# Onsager's bound, improved by the squares of the random-phase approximation: the π electrons of the thiocyanate ion with its N–C–S angle at 85°

The thiocyanate ion (CNS⁻, SMILES N#C[S-]), with its N–C–S angle set to 85°. Bond lengths in Å: N–C 1.16. We keep 4 electrons in 3 delocalized RHF/cc-pVDZ orbitals, named by their main parts, and freeze the other 26. Filled in the mean field: 1 = p(N) + p(C) + p(S), 2 = p(N) − p(S). Empty: 3 = p(N) − p(C).

H = Σ h_pq E_pq + ½ Σ (pq|rs) (E_pq E_rs − δ_qr E_ps), where E_pq = a†_p↑ a_q↑ + a†_p↓ a_q↓. It is defined by these rounded integrals, in units of 10 millihartree, with h_pq = h_qp and (pq|rs) = (qp|rs) = (rs|pq). Any others are zero.
h11 = −140, h22 = −109, h33 = −89, h12 = −4, h13 = −3, h23 = −5
(11|11) = 47, (11|22) = 34, (11|33) = 46, (22|22) = 40, (22|33) = 32, (33|33) = 54
(12|12) = 8, (13|13) = 11, (23|23) = 4
(11|12) = 8, (11|13) = 2, (11|23) = 4, (22|12) = −3, (22|13) = 2, (22|23) = −1, (33|12) = 8, (33|13) = −4, (33|23) = 3
(12|13) = 3, (12|23) = 5, (13|23) = 4

Proved bounds are rounded outwards, the gaps between them come from the printed numbers, and a number after “at most” is rounded up. Means, estimates and other approximate numbers below are rounded one at a time, so a list of them can miss its exact total in the last digit, and one that shows as zero may just be small. The bounds and gains that are used to compare choices come from unrounded coefficients, so a proof with rounded ones can differ from them. Choices that are combined are tuned again together, so their gains do not simply add.

The aim is to bound the lowest energy E of 4 electrons from below, by writing H as nonnegative operators plus a one-electron operator. Write E12 for E_pq with p = 1 and q = 2, n1 = E11, T12 = E12 + E21 and |A|² = A†A.

## The repulsion as a sum of squares

Measure the densities from their mean-field values: δn1 = n1 − 2, δn2 = n2 − 2 and δn3 = n3. Let X_pq be δn_p for p = q and T_pq for p < q, and W = ½ Σ (pq|rs) X_pq X_rs, summed over p ≤ q and r ≤ s. Then H − W = Σ h_pq E_pq + J − S. Here J is the mean field's Hartree potential less its Hartree energy, and S = ½ Σ (pr|rq) E_pq is the self-interaction:
J = −310 + 162 n1 + 148 n2 + 156 n3 + 10 T12 + 8 T13 + 6 T23
S = 33 n1 + 26 n2 + 34.5 n3 + 4.5 T12 + 1.5 T13 + 2.5 T23

With exact Coulomb integrals W would be a sum of squares, but with these rounded ones, completing squares in the order δn1, δn2, δn3, T12, T13, T23 gives the last of them the weight −0.036. A numerical search for a cheap repair leads us to add 0.25 T12² to W, and take it off again with T12² ≤ 8 − 2 n1 − 2 n2. This holds because T_pq² is at most 0, 1, 4, 1 and 0 when orbitals p and q hold 0, 1, 2, 3 and 4 electrons.

Completing the square in each X in turn (a Cholesky factorization) writes W as a sum of squares of Hermitian operators, whose weights are all positive: δn1 24, δn2 7.7, δn3 4.4, T12 1.0, T13 1.9, T23 0.22. Dropping W, as Onsager did, leaves
H ≥ −312 − 10.5 n1 + 13.5 n2 + 32.5 n3 + 1.5 T12 + 3.5 T13 − 1.5 T23
A one-electron operator is least when the lowest eigenvectors of its matrix are filled with two electrons each. Its eigenvalues, rounded down, are −10.9, 13.5 and 32.88, so E ≥ −312 − 2·10.9 + 2·13.5 = −306.8. Here and below, weights and slacks are shown rounded, but the weights' signs and the bounds on the eigenvalues were checked in exact arithmetic.

## A trial state

H is small enough to diagonalize numerically, so we use the ground state and its energy to choose a short trial state, allowing up to seven configurations and 26 determinants in all. For an upper bound, mix these configurations, where |↑↓2⟩ means a†_1↑ a†_2↓ a†_3↑ a†_3↓ acting on the vacuum, and so on:
φ1 = |220⟩
φ2 = |022⟩
φ3 = |↑↓2⟩ − |↓↑2⟩
φ4 = |202⟩
The determinant |220⟩ has the energy −2·140 − 2·109 + 47 + 40 + 4·34 − 2·8 = −291. By the Slater–Condon rules, the lower triangle of ⟨φi|H + 291|φj⟩ is
φ1: 0
φ2: 11, 109
φ3: −8, 10, 202
φ4: 4, 8, 32, 96
Take ψ = 20 φ1 − 2 φ2 + φ3 − φ4. Then ⟨ψ|H + 291|ψ⟩ = −698 and ⟨ψ|ψ⟩ = 407, so E ≤ −291 − 698/407 ≤ −292.71.

## Where the slack is

Dropping W treats every X as if it could stay at zero. But in |220⟩ a transition density T_ia, from an orbital i to an emptier orbital a, has ⟨T_ia²⟩ = n_i − n_a, so the loss should be near ½ Σ (n_i − n_a)(ia|ia) = 11 + 4 = 15. The bounds are in fact about 14.09 apart, of which ⟨W⟩ in ψ is 12.08, and 2.00 is the one-electron operator's mean in ψ above its minimum. Making W positive costs 0.00. Rounding accounts for the remaining 0.01.

## Squares that nearly vanish on the ground state

The de-excitation E_ia gives zero on the mean-field state, so a square built around it wastes little. With a little T_ia added, w E_ia + c T_ia = (w + c) E_ia + c E_ai has the form of an annihilation operator of the random-phase approximation. For any C = Σ c_pq X_pq and w > 0,
|w E_ia + C|²/w = w E_ai E_ia + ½ (T_ia C + C T_ia) + C²/w + ½ [E_ai − E_ia, C].
The two middle terms come out of W. The commutator is a one-electron operator, by [E_pq, E_rs] = δ_qr E_ps − δ_ps E_rq. The first term has to be paid for by the gap between the two orbitals' levels, which are the coefficients of n_i and n_a in the bound on H above. The operator E_ai E_ia is at most 2, and vanishes if a is empty or i is full, so for any split w = u + v with u, v ≥ 0,
2u (2 − n_i) + 2v n_a − w E_ai E_ia ≥ 0.
Subtracting this from H raises level i by 2u and lowers level a by 2v. For an estimate take C = c T_ia alone. It uses up the term ½ K T_ia² of W, where K = (ia|ia), when c + c²/w = K/2, and its commutator c (n_a − n_i) then gains c for each electron that i has more than a. The levels meet when 2w + 2c reaches their gap Δ, which gives c = KΔ/(2K + 2Δ).

| excitation i → a | K | Δ | c | w | estimated gain |
| --- | --- | --- | --- | --- | --- |
| 1 → 3 | 11 | 43 | 4.4 | 17.1 | 8.8 |
| 2 → 3 | 4 | 19 | 1.652 | 7.8 | 3.3 |

Excitations that share an orbital have to share its distance from the Fermi level, so begin with the best set that share none, leaving out any that gains under a tenth as much as the largest. That is 1 → 3 alone, for an estimated gain of 8.8. Once T_ia² is used up, W can stay positive only if its other terms with T_ia go too. So each further X_pq enters C with about (ia|pq)/(1 + 2c/w), less whatever any other squares already take of that coupling. Since all the levels have to fit around one Fermi level, we take w and its split into u and v from a numerical optimization of every coefficient, and then tune them to suit this rule for C.

For 1 → 3 take u = 14 and v = 0:
56 − 28 n1 − 14 E31E13 ≥ 0
|14 E13 + C13|²/14 ≥ 0, with C13 = 4.22 T13 + 1.2 δn1 + 1.2 δn2 − 2.5 δn3 + 1.9 T12 + 2.5 T23
½ [E31 − E13, C13] = −4.22 n1 + 4.22 n3 − 1.25 T12 + 1.85 T13 + 0.95 T23

Subtract all these nonnegative operators from H. An exact Cholesky factorization confirms that what remains of W is still a sum of squares. Its terms in the T_ia² are roughly
0.0080 T13² + 1.6 T23²
Dropping it leaves
H ≥ −368 + 21.72 n1 + 13.5 n2 + 28.28 n3 + 2.75 T12 + 1.65 T13 − 2.45 T23
Its eigenvalues, rounded down, are 12.16, 22.44 and 28.89, so E ≥ −368 + 2·12.16 + 2·22.44 = −298.8.

The lower bound is at most 6.09 below the upper bound. Evaluating each nonnegative part in ψ shows where that slack lies.

| part | slack |
| --- | --- |
| the bound on E31E13 | 0.34 |
| the square for 1 → 3 | 1.17 |
| making W positive | 0.00 |
| what remains of W | 3.11 |
| the one-electron part | 1.47 |

## What to add next

- A square for another excitation takes its exchange integral out of W, but competes for the same gaps.
- The bound on E_ai E_ia is loose when both electrons have moved from i to a. Squares of pair operators can put that slack to use. A plain square leaves a loss of K − 2c = K²/(K + Δ), which is roughly twice the pair's true correlation energy, so they should win back about half of that.
- Any sum q of the δn is an integer, so q(q + 1) ≥ 0 and q(q − 1) ≥ 0. Subtracting a multiple of the first spends some of W to lower those orbitals' levels, and of the second to raise them, which can leave more room for u and v.
- A leftover term in T_ia lets the one-electron part mix i and a without paying any repulsion. Centring the squares on another density adds that density's potential, which can cancel the term.

With every coefficient optimized numerically, the inequalities used so far would give about −298.54. The table has a selection of candidates. The last column is how much each candidate would add to that, optimized in the same way (computed, not proved).

| candidate | evidence | gain |
| --- | --- | --- |
| a square for 2 → 3 | what remains of W's T23² term is 2.8 in ψ, and level 3 is now 14.8 above level 2 | 3.66 |
| pair squares for 1 → 3 | ½ K²/(K + Δ) ≈ 1.12 | 1.08 |
| a downward shift of level 1 | now at 21.7 | 0.03 |
| an upward shift of level 3 | now at 28.3 | 0.14 |
| new centres | T23 has the coefficient −2.5, and level 3 is now 14.8 above level 2 | 0.81 |

Go through the best candidates in order of gain, keeping each that still adds enough to those already kept, up to three now and two more in a second and last round. What counts as enough is set afresh in each round, from its best gain and the distance to the upper bound. Take a square for 2 → 3 and pair squares for 1 → 3, for a bound of about −294.19. We also tried new centres on top of the two taken, but the gain was only 0.16.

After that the others would add: a downward shift of level 1, 0.02; an upward shift of level 3, 0.12; new centres, 0.16. None of these is much more than a tenth of the distance to the upper bound, so stop there.

## The improved proof

Start again from Onsager's form of H, with new weights and with operators D in place of the C. The weights are found as before, and the D follow the same rule as the C. With that rule and the rounding, the proof can fall short of the optimized bound.

With the pair operator P_p = a_p↓ a_p↑, the bound on E_ai E_ia still holds after subtracting 2u |P_i†|² + 2v |P_a|². Put in their place 2u |P_i† + t P_a†|² + 2v |P_a + t P_i|², which nearly vanish if −t is near the amplitude for moving the pair from i to a. Since 2 (P_a†P_i + P_i†P_a) = T_ia² − 2 E_ai E_ia + n_a − n_i, 2|P_i|² ≤ n_i and 2|P_a†|² ≤ 2 − n_a, that gives
2u (2 − n_i) + 2v n_a + ½ s (T_ia² + n_a − n_i) + u t² (2 − n_a) + v t² n_i − w E_ai E_ia ≥ 0,
where s = 2 (u + v) t and w = u + v + s. We round u t² and v t² up.

For 1 → 3 take u = 13, v = 0 and s = 3.4, so that t ≈ 0.13:
52.46 − 27.7 n1 + 1.47 n3 + 1.7 T13² − 16.4 E31E13 ≥ 0
|16.4 E13 + D13|²/16.4 ≥ 0, with D13 = 3.12 T13 + δn1 + 1.6 δn2 − 3.4 δn3 + 1.6 T12 + 2.27 T23
½ [E31 − E13, D13] = −3.12 n1 + 3.12 n3 − 1.135 T12 + 2.2 T13 + 0.8 T23

For 2 → 3 take u = 3.7 and v = 0:
14.8 − 7.4 n2 − 3.7 E32E23 ≥ 0
|3.7 E23 + D23|²/3.7 ≥ 0, with D23 = 1.25 T23 + 2.2 δn1 − 0.9 δn2 + 2.3 δn3 + 2.7 T12 + 0.51 T13
½ [E32 − E23, D23] = −1.25 n2 + 1.25 n3 − 0.255 T12 + 1.35 T13 − 1.6 T23

Subtract all these nonnegative operators from H. An exact Cholesky factorization confirms that what remains of W is still a sum of squares. Its terms in the T_ia² are roughly
0.016 T13² + 0.014 T23²
Dropping it leaves
H ≥ −379.26 + 20.32 n1 + 22.15 n2 + 26.66 n3 + 2.89 T12 − 0.05 T13 − 0.7 T23
Its eigenvalues, rounded down, are 18.18, 24.12 and 26.81, so E ≥ −379.26 + 2·18.18 + 2·24.12 = −294.66.

The lower bound is at most 1.95 below the upper bound. Evaluating each nonnegative part in ψ shows where that slack lies.

| part | slack |
| --- | --- |
| the bound on E31E13 | 0.10 |
| the square for 1 → 3 | 0.45 |
| the bound on E32E23 | 0.04 |
| the square for 2 → 3 | 0.58 |
| making W positive | 0.00 |
| what remains of W | 0.32 |
| the one-electron part | 0.45 |
| rounding of the total and of the rows above | 0.01 |

## Result

So −294.66 ≤ E ≤ −292.71 is proved for this Hamiltonian. The window is 1.95 wide (about 20 millihartree), against the 1.71 by which the upper bound lies below the mean-field determinant. Diagonalizing in floating point gives E ≈ −292.73, which isn't part of the proof.

# The same method for 4 electrons in 4 orbitals of aminoborane with its N–H5 and N–H6 bonds stretched to 2.05 Å

Aminoborane (BH₄N, SMILES BN), with its N–H5 and N–H6 bonds stretched from 1.01 to 2.05 Å. We keep 4 electrons in 4 localized RHF/def2-SVP orbitals, and freeze the other 12. Filled in the mean field: 1 = sp(N), 2 = σ(H5–N–H6). Empty: 3 = σ*(H5–N–H6), 4 = σ*′(H5–N–H6).

H = Σ h_pq E_pq + ½ Σ (pq|rs) (E_pq E_rs − δ_qr E_ps), where E_pq = a†_p↑ a_q↑ + a†_p↓ a_q↓. It is defined by these rounded integrals, in millihartree, with h_pq = h_qp and (pq|rs) = (qp|rs) = (rs|pq). Any others are zero.
h11 = −2009, h22 = −1398, h33 = −1290, h44 = −1442, h13 = 245, h24 = 249
(11|11) = 621, (11|22) = 375, (11|33) = 385, (11|44) = 510, (22|22) = 347, (22|33) = 358, (22|44) = 376, (33|33) = 400, (33|44) = 368, (44|44) = 531
(12|12) = 66, (13|13) = 93, (14|14) = 62, (23|23) = 125, (24|24) = 115, (34|34) = 84
(11|13) = −155, (11|24) = −130, (22|13) = −15, (22|24) = −18, (33|13) = −11, (33|24) = 16, (44|13) = −95, (44|24) = −128
(12|14) = −30, (12|23) = 60, (12|34) = 63, (13|24) = 82, (14|23) = 28, (14|34) = −3, (23|34) = 91

The aim is to bound the lowest energy E of 4 electrons from below, by writing H as nonnegative operators plus a one-electron operator.

## The repulsion as a sum of squares

Measure the densities from their mean-field values: δn1 = n1 − 2, δn2 = n2 − 2, δn3 = n3 and δn4 = n4. Then H − W = Σ h_pq E_pq + J − S.
J = −3436 + 1992 n1 + 1444 n2 + 1486 n3 + 1772 n4 − 340 T13 − 296 T24
S = 421 n1 + 326.5 n2 + 351 n3 + 396 n4 − 54.5 T13 − 42.5 T24

Completing the square in each X in turn (a Cholesky factorization) writes W as a sum of squares of Hermitian operators, whose weights are all positive: δn1 311, δn2 60, δn3 15, δn4 31, T12 33, T13 0.55, T14 24, T23 3.6, T24 0.26, T34 3.8. Dropping W, as Onsager did, leaves
H ≥ −3436 − 438 n1 − 280.5 n2 − 155 n3 − 66 n4 − 40.5 T13 − 4.5 T24
Its eigenvalues, rounded down, are −443.7, −280.6, −149.4 and −66, so E ≥ −3436 − 2·443.7 − 2·280.6 = −4884.6.

## A trial state

H is small enough to diagonalize numerically, so we use the ground state and its energy to choose a short trial state, allowing up to seven configurations and 26 determinants in all. For an upper bound, mix these configurations, where |2200⟩ means a†_1↑ a†_1↓ a†_2↑ a†_2↓ acting on the vacuum, and so on:
φ1 = |2200⟩
φ2 = |2020⟩
φ3 = |↑↑↓↓⟩ + |↑↓↑↓⟩ − 2|↑↓↓↑⟩ − 2|↓↑↑↓⟩ + |↓↑↓↑⟩ + |↓↓↑↑⟩
φ4 = |0202⟩
φ5 = |2002⟩
φ6 = |0022⟩
φ7 = |0220⟩
The determinant |2200⟩ has the energy −2·2009 − 2·1398 + 621 + 347 + 4·375 − 2·66 = −4478. By the Slater–Condon rules, the lower triangle of ⟨φi|H + 4478|φj⟩ is
φ1: 0
φ2: 125, 255
φ3: −492, 378, 8436
φ4: 62, 0, 378, 950
φ5: 115, 84, −114, 66, 644
φ6: 0, 62, −492, 125, 93, 1249
φ7: 93, 66, −114, 84, 0, 115, 1031
Take ψ = 100 φ1 − 40 φ2 + 7 φ3 − 8 φ4 − 10 φ5 + 6 φ6 − 5 φ7. Then ⟨ψ|H + 4478|ψ⟩ = −1314041 and ⟨ψ|ψ⟩ = 12413, so E ≤ −4478 − 1314041/12413 ≤ −4583.8.

## Where the slack is

Dropping W treats every X as if it could stay at zero. But in |2200⟩ a transition density T_ia, from an orbital i to an emptier orbital a, has ⟨T_ia²⟩ = n_i − n_a, so the loss should be near ½ Σ (n_i − n_a)(ia|ia) = 93 + 62 + 125 + 115 = 395. The bounds are in fact about 300.8 apart, of which ⟨W⟩ in ψ is 221.9, and 78.8 is the one-electron operator's mean in ψ above its minimum. Rounding accounts for the remaining 0.1.

## Squares that nearly vanish on the ground state

| excitation i → a | K | Δ | c | w | estimated gain |
| --- | --- | --- | --- | --- | --- |
| 1 → 3 | 93 | 283 | 35 | 107 | 70 |
| 1 → 4 | 62 | 372 | 26.6 | 159 | 53 |
| 2 → 3 | 125 | 125.5 | 31.3 | 31 | 63 |
| 2 → 4 | 115 | 214.5 | 37.4 | 70 | 75 |

Excitations that share an orbital have to share its distance from the Fermi level, so begin with the best set that share none, leaving out any that gains under a tenth as much as the largest. That is 1 → 3 and 2 → 4, for an estimated gain of 145. Once T_ia² is used up, W can stay positive only if its other terms with T_ia go too. So each further X_pq enters C with about (ia|pq)/(1 + 2c/w), less whatever any other squares already take of that coupling.

For 1 → 3 take u = 92 and v = 9:
368 − 184 n1 + 18 n3 − 101 E31E13 ≥ 0
|101 E13 + C13|²/101 ≥ 0, with C13 = 32.3 T13 − 82 δn1 − 7 δn2 − 10 δn3 − 42 δn4 + 32.4 T24
½ [E31 − E13, C13] = −32.3 n1 + 32.3 n3 − 36 T13

For 2 → 4 take u = 9 and v = 27:
36 − 18 n2 + 54 n4 − 36 E42E24 ≥ 0
|36 E24 + C24|²/36 ≥ 0, with C24 = 26.9 T24 − 31 δn1 − 5 δn2 + 9 δn3 − 40 δn4 + 11.5 T13
½ [E42 − E24, C24] = −26.9 n2 + 26.9 n4 + 17.5 T24

Subtract all these nonnegative operators from H. An exact Cholesky factorization confirms that what remains of W is still a sum of squares. Its terms in the T_ia² are roughly
0.20 T13² + 31 T14² + 63 T23² + 0.11 T24²
Dropping it leaves
H ≥ −3840 − 221.7 n1 − 235.6 n2 − 205.3 n3 − 146.9 n4 − 4.5 T13 − 22 T24
Its eigenvalues, rounded down, are −240.8, −222.9, −204.2 and −141.8, so E ≥ −3840 − 2·240.8 − 2·222.9 = −4767.4.

The lower bound is at most 183.6 below the upper bound.

| part | slack |
| --- | --- |
| the bound on E31E13 | 9.9 |
| the square for 1 → 3 | 8.4 |
| the bound on E42E24 | 6.8 |
| the square for 2 → 4 | 21.1 |
| what remains of W | 108.9 |
| the one-electron part | 28.5 |

## What to add next

With every coefficient optimized numerically, the inequalities used so far would give about −4762.4. The table has a selection of candidates. The last column is how much each candidate would add to that, optimized in the same way (computed, not proved).

| candidate | evidence | gain |
| --- | --- | --- |
| a square for 1 → 4 | what remains of W's T14² term is 48 in ψ, and level 4 is now 75 above level 1 | 34.6 |
| a square for 2 → 3 | what remains of W's T23² term is 36 in ψ, and level 3 is now 30 above level 2 | 42.1 |
| pair squares for 1 → 3 | ½ K²/(K + Δ) ≈ 11.5 | 5.9 |
| pair squares for 2 → 4 | ½ K²/(K + Δ) ≈ 20.1 | 4.6 |
| a downward shift of levels 1 and 3 | now at −222 and −205 | 0.0 |
| an upward shift of levels 1 and 3 | now at −222 and −205 | 0.0 |
| new centres | T24 has the coefficient −22, and level 4 is now 89 above level 2 | 18.4 |

Take a square for 2 → 3, a square for 1 → 4 and new centres, for a bound of about −4675.2.

After that the others would add: pair squares for 1 → 3, 6.8; pair squares for 2 → 4, 7.9; a downward shift of levels 1 and 3, 0.0; an upward shift of levels 1 and 3, 1.4. None of these is much more than a tenth of the distance to the upper bound, so stop there.

## The improved proof

Start again from Onsager's form of H, with new weights and with operators D in place of the C.

For 1 → 3 take u = 62 and v = 0:
248 − 124 n1 − 62 E31E13 ≥ 0
|62 E13 + D13|²/62 ≥ 0, with D13 = 27.5 T13 − 68 δn1 − 6 δn2 − 10 δn3 − 32 δn4 + 21.8 T24
½ [E31 − E13, D13] = −27.5 n1 + 27.5 n3 − 29 T13

For 2 → 4 take u = 0 and v = 53:
106 n4 − 53 E42E24 ≥ 0
|53 E24 + D24|²/53 ≥ 0, with D24 = 31.2 T24 − 38 δn1 − 6 δn2 + 10 δn3 − 48 δn4 + 18.7 T13
½ [E42 − E24, D24] = −31.2 n2 + 31.2 n4 + 21 T24

For 2 → 3 take u = 0 and v = 13:
26 n3 − 13 E32E23 ≥ 0
|13 E23 + D23|²/13 ≥ 0, with D23 = 22.3 T23 + 15 T12 + 2.9 T14 + 21 T34
½ [E32 − E23, D23] = −22.3 n2 + 22.3 n3 + 7.5 T13 − 10.5 T24

For 1 → 4 take u = 31 and v = 0:
124 − 62 n1 − 31 E41E14 ≥ 0
|31 E14 + D14|²/31 ≥ 0, with D14 = 18.8 T14 − 17 T12 + 6.9 T23 − 6 T34
½ [E41 − E14, D14] = −18.8 n1 + 18.8 n4 + 3 T13 − 8.5 T24

To recentre, replace each X by X − x in the D and in what remains of W, and each E_ia in its square by E_ia − x_ia/2. These squares stay nonnegative, and the commutators don't change. The x are tuned numerically along with the weights, and x_ia tends to have the opposite sign to the leftover coefficient of T_ia:
−0.12 for δn1, −0.38 for δn2, 0.34 for δn3, 0.14 for δn4, 0.2 for T13, −0.14 for T24
The old squares minus the new ones is linear in the X, and joins the one-electron part. It is Σ (pq|rs) x_pq (X_rs − ½ x_rs) + ½ Σ w x_ia (T_ia − ½ x_ia). That comes to
57.4393 − 27.52 n1 − 2.98 n2 + 0.84 n3 − 5.7 n4 + 20.58 T13 + 6.55 T24

Subtract all these nonnegative operators from H. An exact Cholesky factorization confirms that what remains of W is still a sum of squares. Its terms in the T_ia² are roughly
0.20 T13² + 0.15 T14² + 0.41 T23² + 0.27 T24²
Dropping it leaves
H ≥ −3750.5607 − 233.22 n1 − 229.98 n2 − 229.96 n3 − 227.7 n4 − 1.42 T13 + 0.05 T24
Its eigenvalues, rounded down, are −233.8, −230, −229.5 and −227.7, so E ≥ −3750.5607 − 2·233.8 − 2·230 = −4678.1607.

The lower bound is at most 94.4 below the upper bound.

| part | slack |
| --- | --- |
| the bound on E31E13 | 3.4 |
| the square for 1 → 3 | 13.8 |
| the bound on E42E24 | 3.5 |
| the square for 2 → 4 | 16.6 |
| the bound on E32E23 | 4.8 |
| the square for 2 → 3 | 17.1 |
| the bound on E41E14 | 3.7 |
| the square for 1 → 4 | 16.1 |
| what remains of W | 13.9 |
| the one-electron part | 1.6 |
| rounding of the total and of the rows above | −0.1 |

## Result

So, rounding outwards, −4678.2 ≤ E ≤ −4583.8 is proved for this Hamiltonian. The window is 94.4 millihartree wide, against the 105.8 by which the upper bound lies below the mean-field determinant. Diagonalizing in floating point gives E ≈ −4586.8, which isn't part of the proof.

# The same method for 4 electrons in 4 orbitals of aminoborane with its N–H5 and N–H6 bonds stretched to 1.70 Å

Aminoborane (BH₄N, SMILES BN), with its N–H5 and N–H6 bonds stretched from 1.01 to 1.70 Å. We keep 4 electrons in 4 localized RHF/def2-SVP orbitals, and freeze the other 12. Filled in the mean field: 1 = σ(H5–N–H6), 2 = σ′(H5–N–H6). Empty: 3 = σ*(N–H5), 4 = σ*(N–H6). The exchange integrals (pq|pq) listed below are rounded up, to keep the repulsion positive.

H = Σ h_pq E_pq + ½ Σ (pq|rs) (E_pq E_rs − δ_qr E_ps), where E_pq = a†_p↑ a_q↑ + a†_p↓ a_q↓. It is defined by these rounded integrals, in millihartree, with h_pq = h_qp and (pq|rs) = (qp|rs) = (rs|pq). Any others are zero.
h11 = −2155, h22 = −1650, h33 = −1448, h44 = −1448, h13 = −203, h14 = −203, h23 = −183, h24 = 183, h34 = 16
(11|11) = 595, (11|22) = 445, (11|33) = 472, (11|44) = 472, (22|22) = 412, (22|33) = 419, (22|44) = 419, (33|33) = 556, (33|44) = 341, (44|44) = 556
(12|12) = 96, (13|13) = 84, (14|14) = 84, (23|23) = 112, (24|24) = 112, (34|34) = 23
(11|13) = 105, (11|14) = 105, (11|23) = 79, (11|24) = −79, (11|34) = −14, (22|13) = 30, (22|14) = 30, (22|23) = 37, (22|24) = −37, (22|34) = −16, (33|12) = 84, (33|13) = 33, (33|14) = 53, (33|23) = −20, (33|24) = −96, (33|34) = −13, (44|12) = −84, (44|13) = 53, (44|14) = 33, (44|23) = 96, (44|24) = 20, (44|34) = −13
(12|13) = 12, (12|14) = −12, (12|23) = −38, (12|24) = −38, (13|14) = 31, (13|23) = 68, (13|24) = −26, (13|34) = −10, (14|23) = 26, (14|24) = −68, (14|34) = −10, (23|24) = −20, (23|34) = −31, (24|34) = 31

The aim is to bound the lowest energy E of 4 electrons from below, by writing H as nonnegative operators plus a one-electron operator.

## The repulsion as a sum of squares

Measure the densities from their mean-field values: δn1 = n1 − 2, δn2 = n2 − 2, δn3 = n3 and δn4 = n4. Then H − W = Σ h_pq E_pq + J − S.
J = −3794 + 2080 n1 + 1714 n2 + 1782 n3 + 1782 n4 + 270 T13 + 270 T14 + 232 T23 − 232 T24 − 60 T34
S = 429.5 n1 + 366 n2 + 387.5 n3 + 387.5 n4 + 45 T13 + 45 T14 + 30 T23 − 30 T24 − 7.5 T34

Completing the square in each X in turn (a Cholesky factorization) writes W as a sum of squares of Hermitian operators, whose weights are all positive: δn1 298, δn2 40, δn3 63, δn4 32, T12 15, T13 11, T14 11, T23 4.7, T24 4.5, T34 0.71. Dropping W, as Onsager did, leaves
H ≥ −3794 − 504.5 n1 − 302 n2 − 53.5 n3 − 53.5 n4 + 22 T13 + 22 T14 + 19 T23 − 19 T24 − 36.5 T34
Its eigenvalues, rounded down, are −506.9, −304.6, −87.7 and −14.5, so E ≥ −3794 − 2·506.9 − 2·304.6 = −5417.

## A trial state

H is small enough to diagonalize numerically, so we use the ground state and its energy to choose a short trial state, allowing up to seven configurations and 26 determinants in all. For an upper bound, mix these configurations, where |↑↓02⟩ means a†_1↑ a†_2↓ a†_4↑ a†_4↓ acting on the vacuum, and so on:
φ1 = |2200⟩
φ2 = |2020⟩ + |2002⟩
φ3 = |↑↓20⟩ − |↓↑20⟩ − |↑↓02⟩ + |↓↑02⟩
φ4 = |0220⟩ + |0202⟩
φ5 = 2|↑↑↓↓⟩ − |↑↓↑↓⟩ − |↑↓↓↑⟩ − |↓↑↑↓⟩ − |↓↑↓↑⟩ + 2|↓↓↑↑⟩
φ6 = |0022⟩
φ7 = |02↑↓⟩ − |02↓↑⟩
The determinant |2200⟩ has the energy −2·2155 − 2·1650 + 595 + 412 + 4·445 − 2·96 = −5015. By the Slater–Condon rules, the lower triangle of ⟨φi|H + 5015|φj⟩ is
φ1: 0
φ2: 224, 1406
φ3: −272, 400, 3896
φ4: 168, 192, 400, 2524
φ5: 312, 312, −612, 312, 11508
φ6: 0, 168, −272, 224, 312, 1653
φ7: 62, 0, −104, −36, 816, 40, 2094
Take ψ = 200 φ1 − 32 φ2 + 17 φ3 − 13 φ4 − 3 φ5 + 8 φ6 − 4 φ7. Then ⟨ψ|H + 5015|ψ⟩ = −3328624 and ⟨ψ|ψ⟩ = 43746, so E ≤ −5015 − 3328624/43746 ≤ −5091.0.

## Where the slack is

Dropping W treats every X as if it could stay at zero. But in |2200⟩ a transition density T_ia, from an orbital i to an emptier orbital a, has ⟨T_ia²⟩ = n_i − n_a, so the loss should be near ½ Σ (n_i − n_a)(ia|ia) = 84 + 84 + 112 + 112 = 392. The bounds are in fact about 326.0 apart, of which ⟨W⟩ in ψ is 263.1, and 62.8 is the one-electron operator's mean in ψ above its minimum. Rounding accounts for the remaining 0.1.

## Squares that nearly vanish on the ground state

| excitation i → a | K | Δ | c | w | estimated gain |
| --- | --- | --- | --- | --- | --- |
| 1 → 3 | 84 | 451 | 35.4 | 190 | 71 |
| 1 → 4 | 84 | 451 | 35.4 | 190 | 71 |
| 2 → 3 | 112 | 248.5 | 38.6 | 86 | 77 |
| 2 → 4 | 112 | 248.5 | 38.6 | 86 | 77 |

Excitations that share an orbital have to share its distance from the Fermi level, so begin with the best set that share none, leaving out any that gains under a tenth as much as the largest. That is 1 → 3 and 2 → 4, for an estimated gain of 148. Once T_ia² is used up, W can stay positive only if its other terms with T_ia go too. So each further X_pq enters C with about (ia|pq)/(1 + 2c/w), less whatever any other squares already take of that coupling.

For 1 → 3 take u = 64 and v = 24:
256 − 128 n1 + 48 n3 − 88 E31E13 ≥ 0
|88 E13 + C13|²/88 ≥ 0, with C13 = 30.6 T13 + 58 δn1 + 16 δn2 + 15 δn3 + 33 δn4 + 5 T12 + 15 T14 + 39 T23 − 8 T24 − 4 T34
½ [E31 − E13, C13] = −30.6 n1 + 30.6 n3 − 19.5 T12 + 21.5 T13 + 2 T14 + 2.5 T23 + 7.5 T34

For 2 → 4 take u = 6 and v = 58:
24 − 12 n2 + 116 n4 − 64 E42E24 ≥ 0
|64 E24 + C24|²/64 ≥ 0, with C24 = 35.4 T24 − 32 δn1 − 16 δn2 − 44 δn3 + 12 δn4 − 18 T12 − 5.8 T13 − 31 T14 − 6 T23 + 14 T34
½ [E42 − E24, C24] = −35.4 n2 + 35.4 n4 + 15.5 T12 − 9 T14 − 7 T23 − 14 T24 − 3 T34

Subtract all these nonnegative operators from H. An exact Cholesky factorization confirms that what remains of W is still a sum of squares. Its terms in the T_ia² are roughly
0.23 T13² + 24 T14² + 38 T23² + 0.29 T24²
Dropping it leaves
H ≥ −4074 − 345.9 n1 − 254.6 n2 − 132.1 n3 − 204.9 n4 + 4 T12 + 0.5 T13 + 29 T14 + 23.5 T23 − 5 T24 − 41 T34
Its eigenvalues, rounded down, are −352.2, −259.1, −217 and −109.4, so E ≥ −4074 − 2·352.2 − 2·259.1 = −5296.6.

The lower bound is at most 205.6 below the upper bound.

| part | slack |
| --- | --- |
| the bound on E31E13 | 7.9 |
| the square for 1 → 3 | 22.2 |
| the bound on E42E24 | 7.3 |
| the square for 2 → 4 | 23.8 |
| what remains of W | 103.6 |
| the one-electron part | 40.7 |
| rounding of the total and of the rows above | 0.1 |

## What to add next

With every coefficient optimized numerically, the inequalities used so far would give about −5290.5. The table has a selection of candidates. The last column is how much each candidate would add to that, optimized in the same way (computed, not proved).

| candidate | evidence | gain |
| --- | --- | --- |
| a square for 1 → 4 | what remains of W's T14² term is 41 in ψ, and level 4 is now 141 above level 1 | 43.7 |
| a square for 2 → 3 | what remains of W's T23² term is 51 in ψ, and level 3 is now 123 above level 2 | 44.4 |
| pair squares for 1 → 3 | ½ K²/(K + Δ) ≈ 6.6 | 9.0 |
| pair squares for 2 → 4 | ½ K²/(K + Δ) ≈ 17.4 | 8.1 |
| a downward shift of levels 2 and 4 | now at −255 and −205 | 0.0 |
| an upward shift of levels 2 and 4 | now at −255 and −205 | 0.0 |
| new centres | T14 has the coefficient 29, and level 4 is now 141 above level 1 | 18.0 |

Take a square for 2 → 3, a square for 1 → 4 and new centres, for a bound of about −5187.2.

After that the others would add: pair squares for 1 → 3, 5.9; pair squares for 2 → 4, 8.0; a downward shift of levels 2 and 4, 0.3; an upward shift of levels 2 and 4, 0.0. None of these is much more than a tenth of the distance to the upper bound, so stop there.

## The improved proof

Start again from Onsager's form of H, with new weights and with operators D in place of the C.

For 1 → 3 take u = 57 and v = 0:
228 − 114 n1 − 57 E31E13 ≥ 0
|57 E13 + D13|²/57 ≥ 0, with D13 = 25 T13 + 42 δn1 + 10 δn2 + 17 δn3 + 15 δn4 + 13 T12 + 6.7 T14 + 17.3 T23 − 5.2 T24
½ [E31 − E13, D13] = −25 n1 + 25 n3 − 8.65 T12 + 12.5 T13 + 6.5 T23 + 3.35 T34

For 2 → 4 take u = 0 and v = 49:
98 n4 − 49 E42E24 ≥ 0
|49 E24 + D24|²/49 ≥ 0, with D24 = 30.6 T24 − 19 δn1 − 12 δn2 − 38 δn3 + 17 δn4 − 20 T12 − 4.5 T13 − 14.8 T14 − 3 T23 + 13 T34
½ [E42 − E24, D24] = −30.6 n2 + 30.6 n4 + 7.4 T12 − 10 T14 − 6.5 T23 − 14.5 T24 − 1.5 T34

For 2 → 3 take u = 0 and v = 49:
98 n3 − 49 E32E23 ≥ 0
|49 E23 + D23|²/49 ≥ 0, with D23 = 30.7 T23 + 19 δn1 + 12 δn2 − 17 δn3 + 38 δn4 − 20 T12 + 14.9 T13 + 4.5 T14 − 3 T24 − 13 T34
½ [E32 − E23, D23] = −30.7 n2 + 30.7 n3 − 7.45 T12 − 10 T13 + 14.5 T23 + 6.5 T24 − 1.5 T34

For 1 → 4 take u = 58 and v = 0:
232 − 116 n1 − 58 E41E14 ≥ 0
|58 E14 + D14|²/58 ≥ 0, with D14 = 25.2 T14 + 43 δn1 + 10 δn2 + 16 δn3 + 17 δn4 − 13 T12 + 6.9 T13 + 5.3 T23 − 17.5 T24
½ [E41 − E14, D14] = −25.2 n1 + 25.2 n4 + 8.75 T12 + 13 T14 − 6.5 T24 + 3.45 T34

To recentre, replace each X by X − x in the D and in what remains of W, and each E_ia in its square by E_ia − x_ia/2. The x are tuned numerically along with the weights, and x_ia tends to have the opposite sign to the leftover coefficient of T_ia:
−0.14 for δn1, −0.18 for δn2, 0.14 for δn3, 0.14 for δn4, −0.12 for T13, −0.12 for T14, 0.1 for T23, −0.1 for T24, 0.3 for T34
The old squares minus the new ones is linear in the X, and joins the one-electron part. It is Σ (pq|rs) x_pq (X_rs − ½ x_rs) + ½ Σ w x_ia (T_ia − ½ x_ia). That comes to
133.327 − 44.84 n1 − 23.74 n2 − 22.54 n3 − 22.54 n4 − 18.88 T13 − 18.94 T14 − 12.01 T23 + 12.01 T24 + 4.3 T34

Subtract all these nonnegative operators from H. An exact Cholesky factorization confirms that what remains of W is still a sum of squares. Its terms in the T_ia² are roughly
0.27 T13² + 0.18 T14² + 0.15 T23² + 0.35 T24²
Dropping it leaves
H ≥ −4120.673 − 269.14 n1 − 264.44 n2 − 229.74 n3 − 229.84 n4 − 0.05 T12 + 0.62 T13 + 0.06 T14 − 7.51 T23 + 7.51 T24 − 36 T34
Its eigenvalues, rounded down, are −269.3, −266.1, −265.8 and −192.3, so E ≥ −4120.673 − 2·269.3 − 2·266.1 = −5191.473.

The lower bound is at most 100.5 below the upper bound.

| part | slack |
| --- | --- |
| the bound on E31E13 | 3.9 |
| the square for 1 → 3 | 15.6 |
| the bound on E42E24 | 5.3 |
| the square for 2 → 4 | 15.0 |
| the bound on E32E23 | 5.3 |
| the square for 2 → 3 | 15.2 |
| the bound on E41E14 | 4.0 |
| the square for 1 → 4 | 15.6 |
| what remains of W | 11.0 |
| the one-electron part | 9.6 |

## Result

So, rounding outwards, −5191.5 ≤ E ≤ −5091.0 is proved for this Hamiltonian. The window is 100.5 millihartree wide, against the 76 by which the upper bound lies below the mean-field determinant. Diagonalizing in floating point gives E ≈ −5092.9, which isn't part of the proof.